The one-dimensional soft-Coulomb model of [H–Li–H]⁺

Four electrons on a continuous line repel by w(r) = 1/√(r² + 0.25), in atomic units. Fixed nuclei of charges 1, 3 and 1 at x = −1.75, −0.25 and 1.75 attract each with v(x) = −1/√((x + 1.75)² + 0.25) − 3/√((x + 0.25)² + 0.25) − 1/√((x − 1.75)² + 0.25). E is the lowest singlet, and E′ the second singlet. Nuclear repulsion is not included.

Bounds, including those on v, orbital energies and Onsager's cost, are rounded outwards (lower ones down, upper ones up). Gaps and the percentage recovered come from the printed numbers.

Cutting the line at ±11 with Neumann conditions can only lower E, and v ≥ −0.466 outside. With one, two, three or four electrons out there, their repulsion dropped and the rest bounded as below, the energy is at least −11.671 − 0.466 = −12.137, −9.591 − 2 × 0.466 = −10.523, −5.484 − 3 × 0.466 = −6.882 or −4 × 0.466 = −1.864. So a lower bound for |x| < 11 holds on the whole line, up to −12.137.

At the nuclei, v(−1.75) = −2 − 3/√2.5 − 1/√12.5 = −4.180, v(−0.25) = −1/√2.5 − 6 − 1/√4.25 = −7.118 and v(1.75) = −1/√12.5 − 3/√4.25 − 2 = −3.738. Inside the cuts, orbitals 1 to 5 have energies of at least −5.484, −3.604, −2.918, −2.082, −1.414. Dropping w gives E ≥ −2 × 5.484 − 2 × 3.604 = −18.176.

Onsager: w is positive definite, so the four electrons with countercharges 0.9, 1.7 and 0.8 at −1.75, −0.25 and 1.75 have energy ≥ 0, self-terms included. In place of their repulsion, v becomes −0.1/√((x + 1.75)² + 0.25) − 1.3/√((x + 0.25)² + 0.25) − 0.2/√((x − 1.75)² + 0.25), at a cost of ½(4 + 0.9² + 1.7² + 0.8²)w(0) + 1.53w(1.5) + 1.36w(2) + 0.72w(3.5) ≤ 10.172. The new levels inside the cuts give E ≥ −2 × 1.794 − 2 × 0.796 − 10.172 = −15.352, recovering 55% of w's effect (about 5.13).

A preliminary trial state gives E ≤ −13.03. Bazley's inequality w ≥ P[P(w + c)⁻¹P]⁻¹P − c holds for any projection P and shift c > 0. If P keeps the orbital products with energy under the cutoff −13.03 + 6c, all others stay at or above −13.03, and a finite matrix gives the bound. Projected singly, the pairs in the orbitals (1,1,2,2), even or odd under exchange, would trade means for harmonic means:
pair | number | ⟨w⟩ | 1/⟨1/(w + 0.2)⟩ − 0.2
(1,1) even | 1 | 1.430 | 1.287
(1,2) odd | 3 | 0.955 − 0.167 ≈ 0.788 | 0.699
(1,2) even | 1 | 0.955 + 0.167 ≈ 1.122 | 0.932
(2,2) even | 1 | 0.941 | 0.695
First order is about −18.176 + 1.430 + 3 × 0.788 + 1.122 + 0.941 ≈ −12.319. The cutoff −11.83 keeps 137 singlets and gives −13.123. The best trial state's main configurations in the first eight orbitals have these uncertified weights.
orbitals | energy | in that matrix's lowest state | in the best trial state
(1,1,2,2) | −2 × 5.484 − 2 × 3.604 = −18.176 | 0.5273 | 0.5163
(1,1,2,4) | −2 × 5.484 − 3.604 − 2.082 = −16.654 | 0.2244 | 0.2281
(1,1,3,3) | −2 × 5.484 − 2 × 2.918 = −16.804 | 0.1133 | 0.1121
(1,1,2,3) | −2 × 5.484 − 3.604 − 2.918 = −17.490 | 0.0901 | 0.0906
(1,2,2,3) | −5.484 − 2 × 3.604 − 2.918 = −15.610 | 0.0113 | 0.0137
(1,1,4,4) | −2 × 5.484 − 2 × 2.082 = −15.132 | 0.0110 | 0.0120
(1,1,3,5) | −2 × 5.484 − 2.918 − 1.414 = −15.300 | 0.0094 | 0.0100
all others | – | 0.0132 | 0.0172

Rayleigh–Ritz with walls at ±11 gives upper bounds, and gaps are relative to w's effect, 5.13.
c | cutoff | Neumann states | lower | upper | gap | time
0.2 | −11.83 | 137 | −13.123 | −13.039 | 1.6% | 0.19 s
0.5 | −10.03 | 373 | −13.087 | −13.048 | 0.76% | 0.38 s
1 | −7.03 | 1548 | −13.066 | −13.050 | 0.31% | 2.8 s
With fewer states, Neumann cuts at ±3 give −13.255 inside but only −13.754 outside, and walls there give −12.823. Neumann cuts at ±5 give −13.076 inside and −12.745 outside, and walls there give −13.048. Altogether −13.066 ≤ E ≤ −13.050.

The same method encloses the other state.
state | bound without w (inside the cuts) | main orbitals and weight | lower | upper | minus E
second singlet | −17.490 | (1,1,2,3), 53% | −12.388 | −12.360 | [0.662, 0.706]

Moving the three nuclei gives:
spacings | nuclear repulsion | that plus E | E′ − E
0.5, 1 | 3w(0.5) + 3w(1) + w(1.5) = 7.5584 | [−8.079, −8.039] | [0.824, 0.899]
1, 1.5 | 3w(1) + 3w(1.5) + w(2.5) = 4.9729 | [−9.240, −9.209] | [0.735, 0.809]
1.5, 2 | 3w(1.5) + 3w(2) + w(3.5) = 3.6354 | [−9.431, −9.414] | [0.662, 0.706]
2, 2.5 | 3w(2) + 3w(2.5) + w(4.5) = 2.8528 | [−9.506, −9.469] | [0.650, 0.728]
3, 3.5 | 3w(3) + 3w(3.5) + w(6.5) = 1.9883 | [−9.540, −9.502] | [0.656, 0.760]